A Delsarte–Yudin test of a cyclic code of length 11 and dimension 5 over GF(3) as a ground state of exp(−2r)/r on S²¹

N = 243 classical particles lie on the unit sphere in ℝ²², and r is the chord between two. The energy E sums exp(−2r)/r over all 29403 pairs, and E₀ is its minimum. The candidate is the sequences of length 11 over GF(3) that obey the linear recurrence with characteristic polynomial z⁵ + z⁴ + 2z³ + z² + 2, with each symbol replaced by a vertex of an equilateral triangle centred at 0 and the whole vector normalized.

Bounds are rounded outwards (lower ones down, upper ones up). Unlike other decimals, differences from a bound (also as percentages) use its printed value.

Words that differ in w places have the inner product 1 − (3/22)w. The code is linear, and listing it gives each word's partners as 132 at w = 6, 110 at w = 9.

Write exp(−2r)/r as f(t), with t = x·y = 1 − r²/2. The zonal polynomials of S²¹ are P₁ = t, P₂ = (22t² − 1)/21, P₃ = (8t³ − t)/7, P₄ = (208t⁴ − 48t² + 1)/161, … Decimals are calculated from unrounded values, and then rounded.
t | partners n | f | P₂ | P₃ | P₄
−5/22 | 110 | 0.0278097 | 1/154 | 355/18634 | −0.0057416
2/11 | 132 | 0.0605281 | −1/77 | −178/9317 | −5263/2357201
So E/N = ½ Σ n f = 5.52439. The candidate's structure factors S_k = 1 + Σ n P_k are S₁ = 0, S₂ = 0, S₃ = 486/847, S₄ = 15795/214291, so it's a 2-design. Any configuration's S_k are sums of squares, and for h = Σ c_k P_k,
2E/N = 243c₀ − h(1) + Σ n (f − h) + Σ_(k≥1) c_k S_k.
A bound needs h ≤ f and c₁, c₂, … ≥ 0.

Interpolating f at its own −5/22, −5/22, 2/11, 2/11 gives Newton coefficients 0.0278097, 0.046831, 0.0810268, 0.11053, and h = 0.0466536 + 0.0940521 P₁ + 0.106118 P₂ + 0.0967141 P₃. It proves E₀/N ≥ 5.4966, and misses the candidate by (c₃S₃)/2 ≈ 0.028.

In an ideal 3-design, the 242 partners would have Σt = −1, Σt² = 221/22, Σt³ = −1. Gauss quadrature puts them at the roots of 4840t² + 462t − 199, that is at −0.256, 0.1606, with weights 95.68, 146.32. Let h touch f nearby. The divided differences of f at −1/4, −1/4, 1/6, 1/6 are
order 0: 0.0267713, 0.0267713, 0.0585777, 0.0585777
order 1: 0.0445719, 0.0763352, 0.125895
order 2: 0.0762318, 0.118943
order 3: 0.102507
Newton's products expand as
t + 1/4 = 1/4 + P₁
(t + 1/4)² = 19/176 + (1/2) P₁ + (21/22) P₂
(t + 1/4)²(t − 1/6) = 5/1056 + (5/48) P₁ + (7/22) P₂ + (7/8) P₃
So h = 0.0466293 + 0.0933656 P₁ + 0.105383 P₂ + 0.0896934 P₃. The slack f − h = (t + 1/4)²(t − 1/6)² f⁽⁴⁾(ξ)/24 is nonnegative, like every derivative of f. Hence E₀/N ≥ (243c₀ − h(1))/2 ≈ (243 × 0.0466293 − 0.335071)/2, and
5.4979 ≤ E₀/N ≤ 5.5244.

These bounds differ by 0.0265, which is 14% of the 0.191 saved over random positions. Of the slack, 1.4% comes from t = −5/22, 1.4% from t = 2/11 and 97.2% from S₃.

Lower degrees give 5.01 (degree 1, contacts at −0.004) and 5.26 (degree 2, contacts at −1, 0.038).